Closed walks for free fermions on an infinite decorated chain of three sites per cell

Each site has one fermion mode, and the number of particles is free. H is the sum of h over all shifts of the site numbers by multiples of 3. Enclose the ground-state energy per cell, e₀, for
  (a) h = (−2c₁†c₂ − c₂†c₃ − c₂†c₅ − c₃†c₅ + h.c.)
  (b) h = (c₁†c₂ − c₂†c₃ − c₂†c₅ − c₃†c₅ + h.c.) + c₁†c₁ + c₃†c₃
  (c) h = (−2c₁†c₂ − 2c₂†c₃ − c₂†c₅ − 2c₃†c₅ + h.c.)

Bounds, including intermediate ones, are rounded outwards (lower ones down, upper ones up). Percentages come from the rounded numbers as printed.

(a) Let T be the one-particle matrix, with traces per cell. Filling its negative levels gives e₀ = (tr T − S)/2, with S = tr |T|. S is bounded through the traces of powers of T, which are sums over closed walks. Here tr T = 0. Applied to each site's unit vector, T, T² and T³ give the nonzero amplitudes (with × marking repeats)
  site 1: {−2}, {2 ×4, 4}, {−16, −4 ×2, −2 ×8}
  site 2: {−2, −1 ×4}, {1 ×8, 2 ×2, 8}, {−16, −15 ×2, −9 ×2, −4, −2 ×8, −1 ×4}
  site 3: {−1 ×2}, {1 ×6, 2 ×3}, {−9 ×2, −2 ×9, −1 ×4}
Their squared norms add up to tr T² = 4 + 8 + 2 = 14, tr T⁴ = 32 + 80 + 18 = 130 and tr T⁶ = 320 + 920 + 202 = 1442. By Hölder's inequality, √((tr T²)³/tr T⁴) ≤ S ≤ √(n tr T²) for n sites. That is √(14³/130) ≤ S ≤ √(3·14), or 4.5943 ≤ S ≤ 6.4808.

By the rows' sums of absolute values, every level has a size x between 0 and 6. Sum over the levels a polynomial that is nonnegative there, and whose only odd power is x:
  (x − 2)²(6 − x)(x + 10) = −x⁴ + 72x² − 256x + 240, so S ≤ (−130 + 72·14 + 240·3)/256 = 799/128 ≤ 6.2422
  (x² − 5x + 5)²(x² + 10x + 30) = x⁶ − 35x⁴ + 575x² − 1250x + 750, so S ≤ (1442 − 35·130 + 575·14 + 750·3)/1250 = 5.7536
  x(x − 3)²(6 − x)(2x² + 24x + 81) = −2x⁶ + 117x⁴ − 2349x² + 4374x, so S ≥ (2·1442 − 117·130 + 2349·14)/4374 ≥ 4.7005
Finally, e₀ = −S/2.

Hence −2.8768 ≤ e₀ ≤ −2.3502, a gap of 22% of the upper bound's depth below the spectrum's mean (at 0). A grid of wavevectors gives −2.534 (uncertified).

(b) Here tr T = 2. Applied to each site's unit vector, T, T² and T³ give the nonzero amplitudes
  site 1: {1 ×2}, {−1 ×4, 1, 2}, {−1 ×4, 1 ×4, 3, 6}
  site 2: {−1 ×4, 1}, {−1 ×2, 1 ×7, 5}, {−8 ×2, −6 ×2, −2 ×2, −1 ×7, 1 ×2, 6}
  site 3: {−1 ×2, 1}, {−1 ×2, 1 ×4, 3}, {−6 ×2, −1 ×8, 1 ×2, 3}
So tr T² = 2 + 5 + 3 = 10, tr T⁴ = 9 + 34 + 15 = 58 and tr T⁶ = 53 + 253 + 91 = 397. By Hölder's inequality, √(10³/58) ≤ S ≤ √(3·10), or 4.1522 ≤ S ≤ 5.4773.

Now x ≤ 5:
  (x − 2)²(5 − x)(x + 9) = −x⁴ + 57x² − 196x + 180, so S ≤ (−58 + 57·10 + 180·3)/196 = 263/49 ≤ 5.3674
  (2x² − 8x + 7)²(2x² + 16x + 39) = 8x⁶ − 172x⁴ + 1894x² − 3584x + 1911, so S ≤ (8·397 − 172·58 + 1894·10 + 1911·3)/3584 ≤ 4.9869
  x(2x − 5)²(5 − x)(8x² + 80x + 225) = −32x⁶ + 1300x⁴ − 18125x² + 28125x, so S ≥ (32·397 − 1300·58 + 18125·10)/28125 ≥ 4.2152
Finally, e₀ = (2 − S)/2.

Hence −1.4935 ≤ e₀ ≤ −1.1076, a gap of 18% of the upper bound's depth below the spectrum's mean (at 1). A grid of wavevectors gives −1.411.

(c) Here tr T = 0. Applied to each site's unit vector, T, T² and T³ give the nonzero amplitudes
  site 1: {−2}, {2 ×2, 4 ×3}, {−28, −8 ×2, −4 ×6, −2 ×2}
  site 2: {−2 ×3, −1 ×2}, {1 ×2, 2 ×6, 4 ×2, 14}, {−36 ×2, −28, −27 ×2, −16, −10 ×2, −8 ×4, −2 ×4, −1 ×2}
  site 3: {−2 ×2}, {2 ×4, 4 ×4, 8}, {−36 ×2, −10 ×2, −8 ×3, −4 ×6, −2 ×2}
So tr T² = 4 + 14 + 8 = 26, tr T⁴ = 56 + 254 + 144 = 454 and tr T⁶ = 1016 + 5564 + 3088 = 9668. By Hölder's inequality, √(26³/454) ≤ S ≤ √(3·26), or 6.2220 ≤ S ≤ 8.8318.

Now x ≤ 8:
  (2x − 5)²(8 − x)(x + 13) = −4x⁴ + 491x² − 2205x + 2600, so S ≤ (−4·454 + 491·26 + 2600·3)/2205 = 1250/147 ≤ 8.5035
  (x² − 7x + 10)²(x² + 14x + 59) = x⁶ − 68x⁴ + 2211x² − 6860x + 5900, so S ≤ (9668 − 68·454 + 2211·26 + 5900·3)/6860 ≤ 7.8691
  x(x − 4)²(8 − x)(x² + 16x + 72) = −x⁶ + 104x⁴ − 3712x² + 9216x, so S ≥ (9668 − 104·454 + 3712·26)/9216 ≥ 6.3980
Finally, e₀ = −S/2.

Hence −3.9346 ≤ e₀ ≤ −3.1990, a gap of 23% of the upper bound's depth below the spectrum's mean (at 0). A grid of wavevectors gives −3.438.